Raising a lower bound with cutting planes, one fixed square at a time: the out-of-plane π electrons of the cyanomethyl radical with its C2–N bond stretched to 1.35 Å

The cyanomethyl radical (C₂H₂N, SMILES [CH2]C#N, with its heavy atoms numbered from the left), with its C2–N bond stretched from 1.16 to 1.35 Å. We keep 3 electrons in 3 localized ROHF/def2-SVP orbitals of the doublet, and freeze the other 18. Filled in the mean field: 1 = π(C1–C2). Half filled: 2 = p(C1) − p(N). Empty: 3 = π*(C1–C2).

Let a_p and b_p remove an up and a down electron from orbital p, and E_pq = a_p†a_q + b_p†b_q. Then H = Σ h_pq E_pq + ½ Σ (pq|rs) (E_pq E_rs − δ_qr E_ps) is defined by these rounded integrals, with h_pq = h_qp and (pq|rs) = (qp|rs) = (rs|pq). Any others are set to zero. That can drop small repulsion integrals. With that and the rounding, this H is only a model of the active space. Energies are in millihartree.
h11 = −1174, h22 = −1015, h33 = −819, h12 = 60, h13 = 72, h23 = −39
(11|11) = 433, (11|22) = 310, (11|33) = 444, (22|22) = 555, (22|33) = 346, (33|33) = 478
(12|12) = 61, (13|13) = 116, (23|23) = 72
(11|12) = 33, (11|13) = −29, (11|23) = 38, (22|12) = −93, (22|13) = −13, (22|23) = −108, (33|12) = 21, (33|13) = −37, (33|23) = 30
(12|13) = 38, (12|23) = 59, (13|23) = 25

E₀ is the lowest energy of this finite-basis H for 3 electrons with total spin 1/2. ⟨H⟩ is linear in the moments γ_pq = ⟨E_pq⟩ and Γ(pq|rs) = ⟨E_pq E_rs⟩ − δ_qr γ_ps, the spin-free one- and two-electron reduced density matrices (RDMs). As H is real, we can take the state to be real, with γ_pq = γ_qp and Γ(pq|rs) = Γ(rs|pq) = Γ(qp|sr). Minimizing ⟨H⟩ over all values of the moments that meet a chosen set of necessary conditions is a semidefinite program, and gives a lower bound (the variational 2-RDM method, or bootstrap).

Our operators are the excitations E_pq, the triplet excitations M_pq = √6 b_p†a_q, the singlet pairs S_pq = b_q a_p + b_p a_q, the triplet pairs T_pq = √6 a_q a_p, the hole pairs S† and T†, and c_p = √2 a_p and c†. The square roots only clear fractions. Averaging a state over all directions of its spin leaves γ and Γ unchanged, so we always do so, for trial states too. Then γ and Γ determine the averages of our operators' products. Normal ordering gives
⟨E_pq†E_rs⟩ = δ_pr γ_qs + Γ(qp|rs)
⟨M_pq†M_rs⟩ = 3δ_pr γ_qs − Γ(qp|rs) − 2Γ(qs|rp)
⟨S_pq†S_rs⟩ = Γ(pr|qs) + Γ(ps|qr)
⟨T_pq†T_rs⟩ = Γ(pr|qs) − Γ(ps|qr)
⟨c_p†c_q⟩ = γ_pq
For holes, add 2δ_pq w_rs + 2δ_rs w_pq − δ_ps w_rq − δ_rq w_ps to each Γ(pq|rs), where w = δ − γ.

The N-representability conditions that we impose are:
- Sum rules, two for the number of electrons and one for the total spin: R = Σ γ_pp − 3, R_pq = Σ_r Γ(pq|rr) − 2γ_pq and V = Σ Γ(pq|qp) are zero.
- Box bounds: 0 ≤ γ_pp ≤ 2, 0 ≤ Γ(pp|qq) ≤ 4, and any other γ is within ±1 and Γ within ±2.
- ⟨A†A⟩ ≥ 0 for each single operator A above.
- The square O†O has ⟨O†O⟩ ≥ 0 for every real combination O of the operators in a chosen basis, so that their moment matrix ⟨A†B⟩ is positive semidefinite. It has a block for each type of operator, and the constant 1 counts as type E. Complete blocks give the P (S, T), Q (S†, T†) and G (E, M) conditions.

This H is small enough to diagonalize, so we do that first. To make a trial state, we take the main kets of the exact lowest state, and optimize and round their amplitudes. This trial state, which we don't normalize, gives an upper bound. In its kets, pq creates the singlet pair a_p†b_q† + a_q†b_p†, pp creates a_p†b_p†, and a lone p creates a_p†.
ψ = 100|11 2⟩ + 21|23 1⟩ − 16|33 2⟩ + 14|22 1⟩ + 10|13 2⟩ + 8|11 3⟩ + 6|22 3⟩ + 3|33 1⟩
Its energy is U ≈ −2411.210, and its correlation energy, counted from its first ket, is 40. The orbitals hold 1.87, 1.01 and 0.12 electrons. By the gap we mean U minus the lower bound, and by a gain or loss a rise or fall of the lower bound. We also solve with complete blocks beforehand, and use that bound and E₀ to judge our progress and decide when to stop.

We start with the operators that act on a single orbital:
Complete blocks: c, c†
Block E: 1, E11, E22, E33
Block M: M11, M22, M33
Block S: S11, S22, S33
Block S†: S11†, S22†, S33†
The bound is then −4630.

Instead of enlarging the basis, we now add cutting planes: single conditions ⟨O†O⟩ ≥ 0, in which O has up to 3 terms with fixed coefficients. The most violated cut on a few operators is the lowest eigenvector of their moment matrix at the minimizer. We also try 1 − θ times that matrix plus θ times the trial state's, which favours an O that nearly annihilates ψ. The eigenvectors are scaled and rounded to integers.

If the square averages to −v at the minimizer and to s in ψ, then moving the minimizer a fraction v/(v + s) of the way to ψ satisfies the cut. So its gain has the ceiling gap × v/(v + s). At each step we search all the operators, in the basis or not, for small sets that give a violated cut, and shortlist up to ten by cheap estimates that use ψ. We make their cuts for θ = 0, 0.5, 0.8 and 0.95, and discard any that the minimizer satisfies. We try the rest by solving again, and keep the best. Those that we show or work through are picked afterwards: the winner, and a random sample that favours cuts from the same set. Choices are made before rounding, and ties or very near ties are broken arbitrarily. Gains, losses and computed bounds follow from the rounded gaps, so a very small gain or loss shows as zero. Moments, matrix entries, weights and other diagnostics are each rounded from unrounded values, so they can disagree in the last digits, or show as zero when small. Numbers are computed in floating point unless they are called proved. Proved bounds are rounded outwards, and the windows between them come from the printed numbers. By the minimizer we mean the optimal moments, taken near their analytic centre if they aren't unique.

Step 1. The gap is 2219. We try 12 cuts, and show 5.
The minimizer has Γ(12|22) = 2 (−0.14 in ψ; coefficient −186 in ⟨H⟩, counting every term with this moment) and Γ(22|23) = 2 (0.05 in ψ; coefficient −216 in ⟨H⟩). For A = S12†, B = S22† and C = S23†,
⟨A†A⟩ = 2 − γ11 − γ22 + Γ(11|22) + Γ(12|21) = 0.15
⟨A†B⟩ = −2γ12 + 2Γ(12|22) = 4.92, ⟨B†B⟩ = 4 − 4γ22 + 2Γ(22|22) = 0
⟨A†C⟩ = −γ13 + Γ(12|23) + Γ(13|22) = −3.81, ⟨B†C⟩ = −2γ23 + 2Γ(22|23) = 4.72, ⟨C†C⟩ = 2 − γ22 − γ33 + Γ(22|33) + Γ(23|32) = 0.85
In ψ, these entries are 0.11; 0.05, 0.03; −0.32, −0.16, 0.99.
θ | O | ⟨O†O⟩ | in ψ | ceiling | gain
0 | A − B + C | −26 | 0.7 | 2161 | 1023
0.95 | 2A − 2B + C | −72 | 0.5 | 2204 | 896
0 | M13 − M21 − M22 | −32 | 4.2 | 1962 | 470
0 | S22 − S23 | −7.9 | 0.01 | 2216 | 517
0.95 | S12† − S22† | −10 | <0.1 | 2219 | 520
We keep the square of S12† − S22† + S23†.

The dual solution is a certificate: it writes ⟨H⟩ as the bound plus nonnegative terms, such as weighted squares. A term's slack is its value in ψ, so the slacks add up to the gap and show where the bound, or ψ, falls short. In a tight certificate, an operator's square can therefore have a large weight only if the operator nearly annihilates ψ. A certificate's split into squares isn't unique, so squares that we quote in different places can come from different splits.

Step 2. The gap is 1196. We try 16 cuts, and show 6.
Slack in each block or other part of the certificate, leaving out any that rounds to zero: box bounds 1058, single operators 2, M 7, S 4, S† 10, cuts 41, c 64, c† 10.
Terms with most slack, taking at most one from each block: 118(2 + Γ(12|32)) has 235; 76(2 + Γ(12|13)) has 149.
The minimizer has Γ(13|32) = −2 (0.02 in ψ; coefficient 50 in ⟨H⟩) and Γ(13|22) = 2 (0.01 in ψ; coefficient −26 in ⟨H⟩). For A = E13, B = E22 and C = E23,
⟨A†A⟩ = γ33 + Γ(13|31) = 0.19
⟨A†B⟩ = Γ(13|22) = 2, ⟨B†B⟩ = γ22 + Γ(22|22) = 0.95
⟨A†C⟩ = Γ(13|32) = −2, ⟨B†C⟩ = γ23 + Γ(22|23) = 2.42, ⟨C†C⟩ = γ33 + Γ(23|32) = 0.07
In ψ, these entries are 0.05; 0.01, 1.06; 0.02, 0.177, 0.12.
θ | O | ⟨O†O⟩ | in ψ | ceiling | gain
0 | A − B + C | −12 | 0.9 | 1113 | 279
0.8 | 2A + 2C − B | −32 | 1.2 | 1153 | 195
0.5 | E12 + E23 | −3.7 | 0.23 | 1126 | 201
0 | M12 − M13 + M32 | −31 | 3.6 | 1072 | 188
0 | S12 + S13 + S33 | −18 | 1.2 | 1121 | 183
0 | S13† + S22† | −7.8 | <0.01 | 1196 | 213
We keep the square of E13 − E22 + E23. Since E13 takes an electron from the nearly empty π*(C1–C2), it nearly annihilates ψ, and its square averages to only 0.050 there.

Step 3. The gap is 917. We try 8 cuts.
The minimizer has Γ(13|23) = −2 (−0.01 in ψ; coefficient 50 in ⟨H⟩) and Γ(12|32) = −2 (−0.01 in ψ; coefficient 118 in ⟨H⟩). For A = E12, B = E23 and C = E31,
⟨A†A⟩ = γ22 + Γ(12|21) = 0.00
⟨A†B⟩ = Γ(12|32) = −2, ⟨B†B⟩ = γ33 + Γ(23|32) = 0.21
⟨A†C⟩ = Γ(12|13) = −2, ⟨B†C⟩ = Γ(13|23) = −2, ⟨C†C⟩ = γ11 + Γ(13|31) = 1.80
In ψ, these entries are 0.13; −0.01, 0.12; −0.04, −0.01, 1.81.
θ | O | ⟨O†O⟩ | in ψ | ceiling | gain
0 | A + B + C | −10 | 1.9 | 771 | 275
0.5 | 2A + 2B + C | −29 | 2.5 | 844 | 389
0.95 | 4A + 4B + C | −91 | 5.1 | 868 | 323
0.5 | M12 − M13 + M33 | −30 | 0.4 | 905 | 43
0.8 | M12 − M23 | −11 | 0.2 | 901 | 220
0 | S13 + S22 | −8.0 | 0.04 | 912 | 231
0.95 | S11† + S12† + S13† | −22 | 0.2 | 909 | 121
0 | S13† + S22† | −7.9 | <0.01 | 917 | 223
We keep the square of 2 E12 + 2 E23 + E31.

Step 4. The gap is 528. We try 16 cuts, and show 7.
Slack by part: box bounds 342, single operators 5, cuts 106, S 7, S† 6, c 57, c† 5.
Terms with most slack: 76(2 + Γ(12|31)) has 144; the square of c3 + 0.35 c1 − 0.31 c2 with weight 141 has 57.
The minimizer has Γ(13|23) = 2 (−0.01 in ψ; coefficient 50 in ⟨H⟩) and Γ(11|13) = −2 (−0.01 in ψ; coefficient −58 in ⟨H⟩). For A = M11, B = M23 and C = M31,
⟨A†A⟩ = 3γ11 − 3Γ(11|11) = 0.51
⟨A†B⟩ = −Γ(11|23) − 2Γ(12|31) = 5.83, ⟨B†B⟩ = 3γ33 − 2Γ(22|33) − Γ(23|32) = 0
⟨A†C⟩ = −3Γ(11|13) = 6, ⟨B†C⟩ = −3Γ(13|23) = −6, ⟨C†C⟩ = 3γ11 − 2Γ(11|33) − Γ(13|31) = 4.82
In ψ, these entries are 0.23; 0.03, 0.12; 0.033, 0.02, 5.53.
θ | O | ⟨O†O⟩ | in ψ | ceiling | gain
0 | A − B − C | −30 | 5.8 | 442 | 54
0.5 | 2A − 2B − C | −88 | 6.6 | 491 | 101
0.95 | 6B − 5A + C | −464 | 14 | 513 | 129
0.8 | 3 E12 + 3 E13 + E11 | −54 | 3.7 | 494 | 166
0.5 | M11 − M13 − M32 | −29 | 3.2 | 476 | 47
0.95 | 8 S13 + S11 + S12 | −130 | 5.4 | 507 | 105
0 | S11† + S12† + S13† | −21 | 0.2 | 523 | 122
We keep the square of 3 E12 + 3 E13 + E11.

Step 5. The gap is 362. We try 19 cuts, and show 5.
Terms with most slack: the square of c3 − 0.8 c2 + 0.3 c1 with weight 108 has 88; the square of S12† − S22† + S23† with weight 57 has 40; the square of E12 + E23 + 0.5 E31 with weight 59 has 37.
The minimizer has Γ(11|23) = −2 (0.19 in ψ; coefficient 76 in ⟨H⟩) and Γ(12|13) = −2 (−0.04 in ψ; coefficient 76 in ⟨H⟩). For A = M12, B = M13 and C = M21,
⟨A†A⟩ = 3γ22 − 2Γ(11|22) − Γ(12|21) = 0
⟨A†B⟩ = 3γ23 − 2Γ(11|23) − Γ(12|31) = 8.55, ⟨B†B⟩ = 3γ33 − 2Γ(11|33) − Γ(13|31) = 1.70
⟨A†C⟩ = −3Γ(12|12) = 0, ⟨B†C⟩ = −3Γ(12|13) = 6, ⟨C†C⟩ = 3γ11 − 2Γ(11|22) − Γ(12|21) = 0.52
In ψ, these entries are 0.17; 0.113, 0.27; −0.03, 0.13, 2.74.
θ | O | ⟨O†O⟩ | in ψ | ceiling | gain
0 | 2A − 2B + C | −85 | 3.0 | 350 | 65
0.95 | 4A − 4B + C | −294 | 4.9 | 356 | 51
0.5 | E13 − E32 + E33 | −12 | 1.0 | 334 | 52
0.5 | E31 − E32 + E33 | −12 | 3.0 | 290 | 50
0.95 | 4 M13 − M21 | −20 | 6.0 | 278 | 14
We keep the square of 2 M12 − 2 M13 + M21. Since M12 puts an electron into the nearly full π(C1–C2), it nearly annihilates ψ, and its square averages to only 0.17 there.

Step 6. The gap is 297.0. We try 19 cuts, and show 6.
Slack by part: box bounds 77, single operators 4, cuts 117, S 7, S† 7, c 78, c† 7.
The minimizer has Γ(13|23) = 2 (−0.01 in ψ; coefficient 50 in ⟨H⟩) and Γ(13|33) = −2 (0.00 in ψ; coefficient −74 in ⟨H⟩). For A = S12, B = S13 and C = S33,
⟨A†A⟩ = Γ(11|22) + Γ(12|21) = 1.70
⟨A†B⟩ = Γ(11|23) + Γ(12|31) = 1.66, ⟨B†B⟩ = Γ(11|33) + Γ(13|31) = 0
⟨A†C⟩ = 2Γ(13|23) = 4, ⟨B†C⟩ = 2Γ(13|33) = −4, ⟨C†C⟩ = 2Γ(33|33) = 0.17
In ψ, these entries are 0.99; 0.08, 0.01; −0.01, 0.00, 0.09.
θ | O | ⟨O†O⟩ | in ψ | ceiling | gain
0 | A − B − C | −17 | 1.0 | 281 | 37.1
0.8 | 2B + 2C − A | −52 | 1.1 | 291 | 39.5
0.95 | 3B + 2C − A | −72 | 1.0 | 293 | 35.4
0.5 | E22 − E31 − E33 | −8.0 | 2.8 | 220 | 27.1
0.5 | M13 − M21 + M32 | −25 | 5.5 | 243 | 24.3
0.5 | M13 + M32 − M33 | −23 | 2.7 | 266 | 26.3
We keep the square of 2 S13 + 2 S33 − S12.

Step 7. The gap is 257.5. We try 14 cuts, and show 9.
The minimizer has Γ(11|13) = −2 (−0.01 in ψ; coefficient −58 in ⟨H⟩). For A = S13 and B = S11,
⟨A†A⟩ = Γ(11|33) + Γ(13|31) = 0
⟨A†B⟩ = 2Γ(11|13) = −4, ⟨B†B⟩ = 2Γ(11|11) = 2.48
In ψ, these entries are 0.0066; −0.022, 3.59.
θ | O | ⟨O†O⟩ | in ψ | ceiling | gain
0 | 3A + 2B | −38 | 14 | 188 | 13.7
0.5 | 2A + B | −14 | 3.5 | 206 | 14.8
0.8 | 4A + B | −30 | 3.5 | 231 | 16.5
0.95 | 12A + B | −94 | 4.0 | 247 | 17.6
0.95 | M11 − M12 | −15 | 0.5 | 249 | 2.9
0.8 | M11 − M13 | −10 | 0.4 | 248 | 10.4
0.5 | 2 M11 − M31 | −16 | 6.3 | 185 | 10.5
0.95 | S11† + S13† | −7.8 | 0.09 | 255 | 17.2
0 | T12 − T13 + T23 | −10 | 1.9 | 216 | 11.5
We keep the square of 12 S13 + S11.

Step 8. The gap is 239.9. We try 19 cuts, and show 7.
Terms with most slack: the square of c3 − 0.8 c2 + 0.25 c1 with weight 107 has 79; the square of S12† − S22† + S23† with weight 57 has 40; the square of E12 + E23 + 0.5 E31 with weight 59 has 37.
The minimizer has Γ(13|32) = −2 (0.02 in ψ; coefficient 50 in ⟨H⟩) and Γ(11|23) = 2 (0.19 in ψ; coefficient 76 in ⟨H⟩). For A = T12, B = T13 and C = T23,
⟨A†A⟩ = Γ(11|22) − Γ(12|21) = 1.48
⟨A†B⟩ = Γ(11|23) − Γ(12|31) = 2.93, ⟨B†B⟩ = Γ(11|33) − Γ(13|31) = 0.66
⟨A†C⟩ = Γ(12|23) − Γ(13|22) = −1.41, ⟨B†C⟩ = Γ(12|33) − Γ(13|32) = 3.425, ⟨C†C⟩ = Γ(22|33) − Γ(23|32) = 0.86
In ψ, these entries are 2.76; 0.30, 0.14; −0.34, −0.07, 0.10.
θ | O | ⟨O†O⟩ | in ψ | ceiling | gain
0 | A − B + C | −13 | 1.9 | 209 | 15.3
0.5 | 2B − 2C − A | −37 | 1.7 | 229 | 8.5
0.95 | 3B − 3C − A | −73 | 2.3 | 233 | 5.5
0.8 | 2 E13 + 2 E23 + E21 | −26 | 0.3 | 237 | 6.4
0.95 | 3 E23 + E21 | −8.7 | 0.09 | 237 | 4.9
0 | M11 − M12 | −14 | 0.5 | 232 | 2.2
0.5 | 2 T13 − T12 | −7.6 | 2.1 | 188 | 5.6
We keep the square of T12 − T13 + T23.

Step 9. The gap is 224.6. We try 10 cuts, and show 5.
The minimizer has Γ(12|32) = −2 (−0.01 in ψ; coefficient 118 in ⟨H⟩). For A = S13† and B = S22†,
⟨A†A⟩ = 2 − γ11 − γ33 + Γ(11|33) + Γ(13|31) = 0
⟨A†B⟩ = 2Γ(12|32) = −4, ⟨B†B⟩ = 4 − 4γ22 + 2Γ(22|22) = 0
In ψ, these entries are 0.02; −0.02, 0.03.
θ | O | ⟨O†O⟩ | in ψ | ceiling | gain
0 | A + B | −8.0 | <0.01 | 225 | 2.6
0 | M12 + M22 − M23 | −28 | 3.5 | 200 | 4.1
0.95 | S13 + S22 | −8.0 | 0.04 | 223 | 2.6
0.5 | S13 + S22 + S23 | −17 | 0.3 | 221 | 2.8
0.8 | 2 S13† + 2 S22† + S23† | −56 | 0.9 | 221 | 3.2
We keep the square of M12 + M22 − M23.

Step 10. The gap is 220.5. We try 17 cuts, and show 8.
Slack by part: box bounds 5, single operators 4, cuts 121, S 8, S† 9, c 74.
The minimizer has Γ(22|23) = 1.00 (0.05 in ψ; coefficient −216 in ⟨H⟩) and γ23 = 0.79 (0.13 in ψ; coefficient −78 in ⟨H⟩). For A = E22 and B = E23,
⟨A†A⟩ = γ22 + Γ(22|22) = 1
⟨A†B⟩ = γ23 + Γ(22|23) = 1.79, ⟨B†B⟩ = γ33 + Γ(23|32) = 0.49
In ψ, these entries are 1.056; 0.177, 0.12.
θ | O | ⟨O†O⟩ | in ψ | ceiling | gain
0 | A − B | −2.1 | 0.82 | 159 | 6.7
0.5 | 3B − 2A | −13 | 3.2 | 177 | 8.2
0.8 | 2B − A | −4.2 | 0.83 | 184 | 7.1
0.95 | 3B − A | −5.3 | 1.1 | 183 | 4.2
0.8 | M11 + M12 | −10 | 0.3 | 214 | 0.8
0.5 | S22 − S23 − S33 | −9.0 | 0.14 | 217 | 1.1
0.5 | S23† + S33† | −6.6 | 4.2 | 135 | 0.1
0 | T12 − T13 | −5.9 | 2.3 | 159 | 1.9
We keep the square of 3 E23 − 2 E22.

Step 11. The gap is 212.3. We try 22 cuts, and show 8.
The minimizer has Γ(12|33) = −2 (−0.05 in ψ; coefficient 42 in ⟨H⟩) and Γ(12|13) = −1.20 (−0.04 in ψ; coefficient 76 in ⟨H⟩). For A = E12, B = E31 and C = E33,
⟨A†A⟩ = γ22 + Γ(12|21) = 0.76
⟨A†B⟩ = Γ(12|13) = −1.20, ⟨B†B⟩ = γ11 + Γ(13|31) = 1.07
⟨A†C⟩ = Γ(12|33) = −2, ⟨B†C⟩ = γ13 + Γ(13|33) = −1.467, ⟨C†C⟩ = γ33 + Γ(33|33) = 0.66
In ψ, these entries are 0.13; −0.04, 1.81; −0.047, 0.00, 0.16.
θ | O | ⟨O†O⟩ | in ψ | ceiling | gain
0 | A + B + C | −6.8 | 1.9 | 166 | 8.0
0.5 | 2A + 2C + B | −20 | 2.4 | 190 | 6.0
0.8 | 3A + 3C + B | −38 | 3.3 | 195 | 4.3
0.95 | A + C | −2.6 | 0.20 | 197 | 2.3
0.5 | 2 M13 − M21 − M32 | −35 | 6.1 | 181 | 4.2
0.8 | 2 M13 − 2 M23 − M32 | −49 | 3.6 | 198 | 7.0
0.8 | 2 S33 + S12 | −14 | 1.3 | 194 | 3.3
0.95 | 9 S12† + 3 S23† + S33† | −4.1 | 2.5 | 132 | 0.3
We keep the square of E12 + E31 + E33.

Steps 12 to 17, showing only what we keep:
step | gap | θ | O | ⟨O†O⟩ | in ψ | ceiling | gain
12 | 204.3 | 0 | 2 S12 + 2 S33 + S11 | −44 | 4.4 | 186 | 2.6
13 | 201.7 | 0 | 2 S22 − S23 | −2.5 | 0.06 | 197 | 6.1
14 | 195.6 | 0 | M12 − M33 | −4.8 | 0.36 | 182 | 16.8
15 | 178.8 | 0.8 | 2 S23 + S12 | −6.3 | 0.18 | 174 | 9.0
16 | 169.8 | 0 | S12† − S22† | −1.6 | 0.03 | 167 | 6.6
17 | 163.2 | 0.8 | 3 S23 − 2 S22 + S12 | −13 | 0.4 | 158 | 33.1

With 17 cuts, the bound is −2541.3 and the gap is 130.1. We stop here to keep the program small. These are the cuts' weights in the final certificate, and what each is now worth:
step | gain when added | weight now | loss if removed now
1 | 1023 | 23 | 108.5
2 | 279 | 21 | 24.5
3 | 389 | 13 | 210
4 | 166 | 3.2 | 94.3
5 | 65 | 1.6 | 80.0
6 | 39.5 | 0.53 | 7.5
7 | 17.6 | 0.19 | 13.2
8 | 15.3 | 3.9 | 30.6
9 | 4.1 | 2.1 | 13.1
10 | 8.2 | 0 | 0.0
11 | 8.0 | 1.8 | 2.2
12 | 2.6 | 0.087 | 0.3
13 | 6.1 | 7.6 | 10.9
14 | 16.8 | 0 | 0.0
15 | 9.0 | 10 | 20.4
16 | 6.6 | 24 | 30.7
17 | 33.1 | 3.9 | 33.1
Putting the cuts' terms into the basis instead (16 more operators), so that the solver can choose the coefficients, leaves a gap of 2.392.

For comparison, we can always take the most violated cut that we find, with θ = 0. To offset the factors √6, we divide the violations in blocks M, T and T† by 3 before comparing them. That gives these cuts and gaps: S12† − S22† + S23† → 1196; S11† + S12† + S13† → 1081; S12 + S13 + S33 → 916; S11† + S13† + S23† → 744; S11† + S23† + S33† → 612; S12† + S13† + S22† → 502; S13 + S23 + S33 → 445; S13† + S22† + S23† → 268.9; 2 S11† + S12† − S13† → 259.1; S12 − S13 + S33 → 257.9. After as many cuts, the search above had 212.3.

Completing every block, which gives all of P, Q and G, would leave a gap of 1.714. Adding the T1 and T2 conditions as well, ⟨O†O + OO†⟩ ≥ 0 for every cubic O, would leave 0.016.

For a proof in whole numbers, we take the conditions that we chose, and leave out operators or split blocks wherever that loses little. We then search for whole numbers near their sum-of-squares certificate for 4⟨H⟩, by lattice reduction and simulated annealing, having found nothing good enough for 2⟨H⟩. Each Gram matrix Z below is given by its lower triangle. It is positive semidefinite, since in Gaussian elimination no pivot is negative, and a zero pivot has only zeros beside it, and so Σ Z_AB ⟨A†B⟩ ≥ 0.

S33: 271
S11: 89 32
S22: 47 16 19
Pivots: 271, 2.8, 11

S11†: 89
S22†: 66 57
S33†: 27 25 12
Pivots: 89, 8.1, 0.73

c2: 16
c3: −16 16
c1: 8 −8 4
Pivots: 16, 0, 0

Single squares, with |O|² = O†O: 82|E13 − E22 + E23|² + 56|2 E12 + 2 E23 + E31|² + 12|3 E12 + 3 E13 + E11|² + 7|2 M12 − 2 M13 + M21|² + 4|M12 + M22 − M23|² + 395|S13|² + 17|3 S23 − 2 S22 + S12|² + 3|2 S13 + 2 S33 − S12|² + |12 S13 + S11|² + 27|2 S22 − S23|² + 42|2 S23 + S12|² + 110|S12† − S22†|² + 84|S12† − S22† + S23†|² + 141|T23|² + 17|T12 − T13 + T23|²
Sum rules: −2732 R + 753 R11 + 192 R12 − 344 R13 + 292 R22 + 238 R23 + 510 R33 − 144 V
Subtract the averages of all these from 4⟨H⟩. For example, these coefficients of 4⟨H⟩ split as follows:
γ12: 480 = 848 (single squares) + 16 (c) − 384 (sum rules)
γ23: −312 = 196 (single squares) − 32 (c) − 476 (sum rules)
Γ(11|12): 264 = 72 (single squares) + 192 (sum rules)
Γ(11|23): 304 = 66 (single squares) + 238 (sum rules)
Γ(12|21): 244 = 532 (single squares) − 288 (sum rules)
Γ(12|22): −744 = −936 (single squares) + 192 (sum rules)
Γ(12|23): 472 = 472 (single squares)
Γ(12|31): 304 = 294 (single squares) + 10 (remainder)
Γ(13|13): 464 = 356 (S) + 108 (S†)
Γ(22|23): −864 = −1100 (single squares) + 238 (sum rules) − 2 (remainder)
The remainder is −10160 − γ11 + Γ(11|11) − 8Γ(11|13) + Γ(11|33) − 4Γ(12|13) + 10Γ(12|31) + 10Γ(12|33) + 2Γ(13|32) − 2Γ(22|23) + 2Γ(23|33), which by the box bounds is at least −10238.
So E₀ ≥ −10238/4. The computed bound was −2541.3, so this shorter proof gives up 18.2.

With the trial state, we have proved −2559.5 ≤ E₀ ≤ −2411.2, a window of 148.3, or 3.7 times ψ's correlation energy. Our earlier diagonalization gave E₀ ≈ −2411.23, so the lower bound is off by 148.27 and the upper by 0.03.